A few dressed operators in place of all of T1 and T2: one C=O bond and two lone pairs of the cation [CH2+]OF with the three bonds at C each 8° out of plane

The cation CH₂FO⁺ (SMILES [CH2+]OF), with the three bonds at C each 8° out of plane. Bond lengths in Å: C–O 1.20. We keep 8 electrons in 6 delocalized RHF/cc-pVDZ orbitals, named by their main parts, and freeze the other 16. Filled in the mean field: 1 = σ(C–O) + sp(O), 2 = σ(C–O) − sp(O), 3 = π(C–O) + p(F), 4 = π(C–O) − p(F). Empty: 5 = π*(C–O), 6 = σ*(C–O).

H = Σ h_pq E_pq + ½ Σ (pq|rs)(E_pq E_rs − δ_qr E_ps), where E_pq = a_p†a_q + b_p†b_q, and a and b annihilate up and down electrons. Our bounds are for this finite model, defined by these rounded integrals, with h_pq = h_qp, (pq|rs) = (qp|rs) = (rs|pq) and all others zero. Repulsion integrals under 15 were replaced by their mean field. All energies are in millihartree.
h11 = −5881, h22 = −5140, h33 = −4392, h44 = −4301, h55 = −3481, h66 = −3703, h12 = 12, h16 = 672, h26 = 248, h34 = −521, h35 = 477, h45 = 501
(11|11) = 867, (11|22) = 711, (11|33) = 495, (11|44) = 523, (11|55) = 533, (11|66) = 719, (22|22) = 827, (22|33) = 489, (22|44) = 500, (22|55) = 462, (22|66) = 589, (33|33) = 574, (33|44) = 562, (33|55) = 362, (33|66) = 424, (44|44) = 559, (44|55) = 389, (44|66) = 452, (55|55) = 573, (55|66) = 555, (66|66) = 687
(12|12) = 122, (13|13) = 54, (14|14) = 64, (15|15) = 27, (16|16) = 133, (23|23) = 22, (24|24) = 23, (25|25) = 25, (26|26) = 65, (34|34) = 243, (35|35) = 54, (36|36) = 15, (45|45) = 75, (46|46) = 19, (56|56) = 42
(11|12) = 64, (11|16) = −140, (11|26) = −18, (11|34) = 198, (11|35) = −80, (11|45) = −69, (22|12) = −75, (22|16) = −110, (22|26) = −76, (22|34) = 164, (22|35) = −108, (22|45) = −106, (33|16) = −70, (33|26) = −34, (33|34) = −74, (33|35) = −48, (33|45) = −81, (44|16) = −70, (44|26) = −26, (44|34) = −49, (44|35) = −45, (44|45) = −74, (55|12) = 49, (55|26) = 42, (55|34) = 122, (55|45) = 41, (66|12) = 84, (66|16) = −58, (66|26) = 17, (66|34) = 156, (66|35) = −29
(12|16) = 17, (12|26) = 30, (12|35) = 35, (12|45) = 43, (13|14) = 59, (13|15) = −21, (13|25) = 25, (13|56) = 32, (14|15) = −21, (14|25) = 28, (14|56) = 36, (15|23) = 15, (15|24) = 16, (15|36) = 16, (15|46) = 20, (16|26) = 61, (16|34) = −45, (16|35) = 61, (16|45) = 71, (23|24) = 22, (23|25) = −15, (24|25) = −15, (25|56) = 18, (26|35) = 38, (26|45) = 47, (34|35) = −48, (35|45) = 59, (36|46) = 16

Can we bound the energy E of the lowest singlet to within 0.1 with a few well-chosen sums of cubic operators? The variational 2-RDM (two-electron reduced density matrix) lower bound, or bootstrap, is a semidefinite program. Its unknowns are the one- and two-body moments (expectation values), and it minimizes ⟨H⟩ under conditions that the true state meets. The moments that it finds, the minimizer, need not be those of any state. They can be taken real, and averaged over spin rotations and the changes of orbitals' signs that leave H unchanged. We start with the sum rules ⟨N⟩ = 8, ⟨E_pq N⟩ = 8⟨E_pq⟩ and ⟨S²⟩ = 0, and with ⟨O†O⟩ ≥ 0 for every O that removes two electrons (the P condition), adds two (Q) or moves one (G). The three-index conditions T1 and T2 are large, so we impose them only on a few chosen operators, such as eigenvectors of their matrices at the current minimizer. Each can give a separate inequality, or a row of a small matrix, which covers their combinations too. At each step we try further conditions, shortlist them by their results, and from that list keep the cheapest that meets the target, or else the cheapest that gains at least half as much as the best.

For orbital 1, say, α1 = a1†a1, β1 = b1†b1, α1′ = 1 − α1, n1 = E11, m1 = 2 − n1, S1 is its spin, and d1 projects on double occupation. A configuration lists the number of electrons in each orbital. The upper bound comes from a trial state, here the lowest singlet eigenvector, at −24580.512. Its main configurations, with their weights rounded down, are 222200 97.0%, 221120 0.56%, 222020 0.55%, 222110 0.28%, 122111 0.26%, 212111 0.25%. Numbers are computed in floating point unless they are called proved. Proved bounds are rounded outwards. Unproved energies and gains can be off by 1 in their last digit, as we round them so that they add up. Working uses the printed numbers, an expectation value given without working uses the unrounded moments, and a 0 may be a small number rounded.

Step 1. P, Q and G give −24581.407, which leaves a gap of 0.895. We show a few of the moments, rounded, in units of 10⁻⁵. We mostly pick ones that differ a lot from the trial state's, or that a test below depends on.
moment | meaning | trial state | minimizer
d5 | π*(C–O) doubly occupied | 1357 | 1494
n5 | electrons in π*(C–O) | 4001 | 4213
m1n6 | holes in orbital 1 times electrons in σ*(C–O) | 1147 | 1277
m2n6 | holes in orbital 2 times electrons in σ*(C–O) | 861 | 974
m4n5 | holes in orbital 4 times electrons in π*(C–O) | 4279 | 4576
E43 | an electron from orbital 3 to orbital 4 | −1909 | −1995
E61² | a pair from orbital 1 to σ*(C–O) | −7046 | −7737
Against the trial state, the minimizer changes the terms of H that move no electrons by +2.49. Among the others, it saves most on moving a pair from orbital 1 to σ*(C–O) (−0.92), then an electron from orbital 3 to orbital 4 (−0.52), then an electron from orbital 4 to π*(C–O) (−0.48).

Erdahl's T1 condition is ⟨O†O + OO†⟩ ≥ 0 for any sum O of products of three annihilators. The three-body terms cancel. T2 is like T1, but for products of a creator followed by two annihilators.
We count one eigenvector for each spin multiplet, and mark the quartets with a star. T1's lowest eigenvalues are −127, −116, −77, −61, −18, −18, −17. T2's lowest eigenvalues are −211, −204, −185, −182, −127, −126*, −123. The lowest eigenvector of T2 begins 0.32 a4†a5b4 + 0.26 b5†b5b4 + 0.25 a4†a5b3 + 0.24 a3†a5b4 + 0.21 b5†b5b3. These terms carry 33% of its weight, and on their own give ⟨O†O + OO†⟩ = 264, so the small terms are what makes it negative.

To find the numbered tests, we scan thousands of simple three-index inequalities at the minimizer, and pick a few that it breaks, favouring short ones with a large estimated gain.

(1) This tests the amplitude for moving an electron from orbital 1 to orbital 2 with the T2 operators u = b4†a1a6, v = b4†a2a6 and w = b6†a5a6, writing (u,v) for ⟨u†v + vu†⟩.
(u,u) = ⟨α1β4′α6 + α1′β4α6′⟩ = ⟨α1′ − α1′β4′ − α1′α6 + β4′α6⟩ = 426 − 122 − 412 + 191 = 83
(v,v) = ⟨α2β4′α6 + α2′β4α6′⟩ = ⟨α2′ − α2′β4′ − α2′α6 + β4′α6⟩ = 361 − 81 − 349 + 191 = 122
(w,w) = ⟨α5α6β6′ + α5′α6′β6⟩ = ⟨β6 + α5α6 − α5β6 − α6β6⟩ = 767 + 234 − 333 − 339 = 329
(u,v) = ⟨−a2†a1 + a2†a1β4′ + a2†a1α6⟩ = −(−345) + (−93) + (−349) = −97
(u,w) = ⟨−a1†b6†b4a5⟩ = 51
(v,w) = ⟨−a2†b6†b4a5⟩ = 80
For O = 3u + 3v − w, (O,O) = 9(83) + 9(122) + 329 + 18(−97) − 6(51) − 6(80) = −358, which is impossible. The trial state gives 223. Mixing in 358/581 ≈ 62% of the trial state would repair it, so alone it can close at most that much of the gap.

T2′ extends T2 by letting each of its two squares add its own single annihilators, on any of the same orbitals, to O. Three sets in braces give the orbitals for each of O's three factors. Eigenvectors halfway to the trial state are taken at the mean of its moments and the minimizer's. Hastings's perturbative operators are [T, a_p] for empty p and [T†, a_p] for filled p, where T = ½ Σ (pi|qj) E_pi E_qj/(ε_i + ε_j − ε_p − ε_q), over filled i, j and empty p, q, has the double excitations of first-order perturbation theory, and ε is the diagonal of the Fock matrix.
A condition's cost is its number of Lagrange multipliers: one for an equation or inequality, and r(r + 1)/2 for each spin block with r rows, which makes 2034 for P, Q and G. Its gain is the rise in the bound when we add it and solve again.
condition | cost | gain
lowest T2 eigenvector | 1 | 0.143
(1) alone | 1 | 0.020
5 lowest T1 eigenvectors as separate inequalities | 5 | 0.204
5 lowest T2 eigenvectors as separate inequalities | 5 | 0.177
10 lowest T2 eigenvectors as separate inequalities | 10 | 0.270
5 lowest T1 eigenvectors as one matrix | 15 | 0.228
5 lowest T1 eigenvectors halfway to the trial state as one matrix | 15 | 0.296
5 lowest T2 eigenvectors as one matrix | 15 | 0.191
T2 on {1,2}†{6}{2,6} | 24 | 0.002
10 lowest T1 eigenvectors as one matrix | 55 | 0.301
T2′ on the commutators [H, a_p] | 171 | 0.000
T2′ on the perturbative operators | 171 | 0.004
We keep the 5 lowest T1 eigenvectors as separate inequalities, and the gap falls to 0.691.

Step 2. The unit is now 10⁻⁴.
moment | meaning | trial state | minimizer
m4 | holes in orbital 4 | 257 | 266
n5 | electrons in π*(C–O) | 400 | 415
m1n6 | holes in orbital 1 times electrons in σ*(C–O) | 115 | 122
S1·S5 | spin correlation of orbital 1 and π*(C–O) | 10 | 12
E61² | a pair from orbital 1 to σ*(C–O) | −705 | −747

T1's lowest eigenvalues are −3.6, −3.2, −2.5, −1.4, −1.4, −1.1, −0.6. T2's lowest eigenvalues are −8.1, −7.3, −5.9, −4.9, −4.5, −4.5, −4.2. The lowest eigenvector of T2 begins 0.33 a4†a5b1 + 0.33 b6†b6b1 + 0.24 a3†a5b1 + 0.24 b4†b5b1 + 0.23 b6†b6b2. These terms carry 39% of its weight, and on their own give ⟨O†O + OO†⟩ = 62.

(2) This tests the amplitude for moving an electron from orbital 1 to orbital 2 with the T1 operators u = a1b5a6, v = a2b5a6 and w = b1a5a6.
(u,u) = ⟨α1β5α6 + α1′β5′α6′⟩ = ⟨α1′ − α1′β5 − α1′α6 + β5α6⟩ = 42 − 18 − 40 + 32 = 16
(v,v) = ⟨α2β5α6 + α2′β5′α6′⟩ = ⟨α2′ − α2′β5 − α2′α6 + β5α6⟩ = 36 − 15 − 34 + 32 = 19
(w,w) = ⟨β1α5α6 + β1′α5′α6′⟩ = ⟨β1′ − β1′α5 − β1′α6 + α5α6⟩ = 42 − 18 − 21 + 19 = 22
(u,v) = ⟨−a2†a1 + a2†a1β5 + a2†a1α6⟩ = −(−34) + (−14) + (−34) = −14
(u,w) = ⟨−a1†b5†b1a5⟩ = 8
(v,w) = ⟨−a2†b5†b1a5⟩ = 6
For O = 7u + 6v − 4w, (O,O) = 49(16) + 36(19) + 16(22) + 84(−14) − 56(8) − 48(6) = −92, which is impossible. The trial state gives 56. So alone it can close at most 92/148 ≈ 62% of the gap.

To search for good orbitals for a type of condition, we estimate the gains of many choices, solve with up to three of the most promising, and list the best. Other candidates may just take the orbitals of a numbered test. In all we solve with 11 conditions, and list 10.
condition | cost | gain
(2) alone | 1 | 0.011
5 lowest T1 eigenvectors as separate inequalities | 5 | 0.083
5 lowest T2 eigenvectors as separate inequalities | 5 | 0.132
5 lowest T1 eigenvectors as one matrix | 15 | 0.086
5 lowest T1 eigenvectors halfway to the trial state as one matrix | 15 | 0.105
5 lowest T2 eigenvectors as one matrix | 15 | 0.153
5 lowest T2 eigenvectors halfway to the trial state as one matrix | 15 | 0.140
T1 on {5}{1,6}{1,2,6} | 42 | 0.031
10 lowest T2 eigenvectors as one matrix | 46 | 0.202
5 lowest T1 eigenvectors in one matrix with those kept | 55 | 0.116
We keep the 5 lowest T2 eigenvectors as separate inequalities, and the gap falls to 0.559.

Step 3.
moment | meaning | trial state | minimizer
d5 | π*(C–O) doubly occupied | 136 | 140
n5 | electrons in π*(C–O) | 400 | 408
n5n6 | electrons in π*(C–O) times electrons in σ*(C–O) | 94 | 102
E61² | a pair from orbital 1 to σ*(C–O) | −705 | −739
E51E64 | electrons from orbital 1 to π*(C–O) and from orbital 4 to σ*(C–O) | 128 | 89

T1's lowest eigenvalues are −2.5, −2.1, −1.5, −1.4, −1.3, −1.3, −0.8. T2's lowest eigenvalues are −5.1, −4.6, −4.3, −3.4, −3.2, −3.1, −3.1. The lowest eigenvector of T2 begins 0.31 b2†b6b1 + 0.25 a5†b6a4 + 0.23 a1†b2a2 + 0.23 b5†b6b4 + 0.23 a5†b6a3. These terms carry 32% of its weight, and on their own give ⟨O†O + OO†⟩ = 47.

We solve with 11 conditions, and list 10.
condition | cost | gain
5 lowest T1 eigenvectors as separate inequalities | 5 | 0.086
5 lowest T2 eigenvectors as separate inequalities | 5 | 0.155
5 lowest T1 eigenvectors as one matrix | 15 | 0.095
5 lowest T1 eigenvectors halfway to the trial state as one matrix | 15 | 0.096
5 lowest T2 eigenvectors as one matrix | 15 | 0.159
5 lowest T2 eigenvectors halfway to the trial state as one matrix | 15 | 0.189
T1 on {5}{1,6}{1,2,6} | 42 | 0.015
5 lowest T1 eigenvectors in one matrix with those kept | 55 | 0.106
5 lowest T2 eigenvectors in one matrix with those kept | 55 | 0.216
T2′ on the perturbative operators | 171 | 0.005
We keep the 5 lowest T2 eigenvectors as separate inequalities, and the gap falls to 0.404.

Step 4.
moment | meaning | trial state | minimizer
m2 | holes in orbital 2 | 68 | 70
n6 | electrons in σ*(C–O) | 149 | 151
m1n6 | holes in orbital 1 times electrons in σ*(C–O) | 115 | 120
E61² | a pair from orbital 1 to σ*(C–O) | −705 | −729
E62E54 | electrons from orbital 2 to σ*(C–O) and from orbital 4 to π*(C–O) | −990 | −1010
Against the trial state, the minimizer changes the terms of H that move no electrons by +0.58. Among the others, it saves most on moving a pair from orbital 1 to σ*(C–O) (−0.32), then two electrons from orbitals 2 and 4 to π*(C–O) and σ*(C–O) (−0.19), then a pair from orbital 2 to σ*(C–O) (−0.17).

T1's lowest eigenvalues are −1.5, −1.3, −1.0, −0.8, −0.6, −0.6, −0.4. T2's lowest eigenvalues are −2.8, −2.5, −2.3, −2.2, −2.0, −1.9, −1.7. The lowest eigenvector of T2 begins 0.33 b4†b6b1 + 0.29 a4†a6b1 + 0.24 b3†b6b1 + 0.22 b4†b6b2 + 0.21 a3†a6b1. These terms carry 34% of its weight, and on their own give ⟨O†O + OO†⟩ = 3.

condition | cost | gain
lowest T1 eigenvector | 1 | 0.016
5 lowest T1 eigenvectors as separate inequalities | 5 | 0.036
5 lowest T2 eigenvectors as separate inequalities | 5 | 0.059
10 lowest T2 eigenvectors as separate inequalities | 10 | 0.064
5 lowest T1 eigenvectors as one matrix | 15 | 0.037
5 lowest T2 eigenvectors as one matrix | 15 | 0.065
T1 on {6}{5,6}{1,2,4} | 51 | 0.000
5 lowest T1 eigenvectors in one matrix with those kept | 55 | 0.041
5 lowest T2 eigenvectors in one matrix with those kept | 120 | 0.142
We keep the 5 lowest T2 eigenvectors in one matrix with those kept, and the gap falls to 0.262.

Step 5.
moment | meaning | trial state | minimizer
n5 | electrons in π*(C–O) | 400 | 395
n6 | electrons in σ*(C–O) | 149 | 145
S2·S5 | spin correlation of orbital 2 and π*(C–O) | 2 | 1
E61² | a pair from orbital 1 to σ*(C–O) | −705 | −713
E62E45 | electrons from orbital 2 to σ*(C–O) and from π*(C–O) to orbital 4 | 163 | 158

T1's lowest eigenvalues are −0.5, −0.5, −0.3, −0.3, −0.3, −0.3, −0.1. T2's lowest eigenvalues are −1.4, −1.3, −1.3, −1.0, −1.0, −0.9, −0.9.

condition | cost | gain
lowest T2 eigenvector | 1 | 0.047
5 lowest T1 eigenvectors as separate inequalities | 5 | 0.019
5 lowest T2 eigenvectors as separate inequalities | 5 | 0.068
4 lowest T1 eigenvectors halfway to the trial state as one matrix | 10 | 0.019
5 lowest T1 eigenvectors as one matrix | 15 | 0.021
5 lowest T2 eigenvectors as one matrix | 15 | 0.073
5 lowest T1 eigenvectors in one matrix with those kept | 55 | 0.023
5 lowest T2 eigenvectors in one matrix with those kept | 210 | 0.102
We keep the 5 lowest T2 eigenvectors as separate inequalities, and the gap falls to 0.194.

Step 6. The unit is now 10⁻⁵.
moment | meaning | trial state | minimizer
m4 | holes in orbital 4 | 2570 | 2761
n5 | electrons in π*(C–O) | 4001 | 4280
S4·S5 | spin correlation of orbital 4 and π*(C–O) | −567 | −642
E43 | an electron from orbital 3 to orbital 4 | −1909 | −2039
E54 | an electron from orbital 4 to π*(C–O) | 6430 | 7344

T1's lowest eigenvalues are −6.6, −5.3, −3.3, −2.1, −1.4, −1.0. T2's lowest eigenvalues are −11, −11, −9.8, −8.7, −8.4, −8.1, −6.9*.

condition | cost | gain
5 lowest T1 eigenvectors as separate inequalities | 5 | 0.010
5 lowest T2 eigenvectors as separate inequalities | 5 | 0.008
10 lowest T2 eigenvectors as separate inequalities | 10 | 0.009
5 lowest T1 eigenvectors as one matrix | 15 | 0.016
5 lowest T2 eigenvectors as one matrix | 15 | 0.008
6 lowest T1 eigenvectors as one matrix | 21 | 0.016
5 lowest T1 eigenvectors in one matrix with those kept | 55 | 0.017
5 lowest T2 eigenvectors in one matrix with those kept | 325 | 0.050
We keep the 5 lowest T2 eigenvectors in one matrix with those kept, and the gap falls to 0.144.

We stop here, at our limit of six steps.

These six additions cost 465, and fall short of the target. Leaving out each addition in turn would lose 0.000, 0.000, 0.000, 0.000, 0.000 and 0.050. For comparison, P, Q and G would leave 0.403 with all of T1 at a cost of 2695, or 0.006 with all of T2′ at a cost of 30201.

For the conditions that we kept, the Lagrange multipliers write H as a constant plus terms with nonnegative expectation values (a sum-of-squares certificate, too long to print). Rounding them and the trial state, checking in exact arithmetic and rounding the result outwards proves −24580.657 ≤ E ≤ −24580.512.
Evaluating the certificate in the trial state shows where the remaining gap is, rounded so as to add up: 0.017 in Q, 0.055 in G and 0.072 in step 6's addition. The other conditions have under 0.001 each.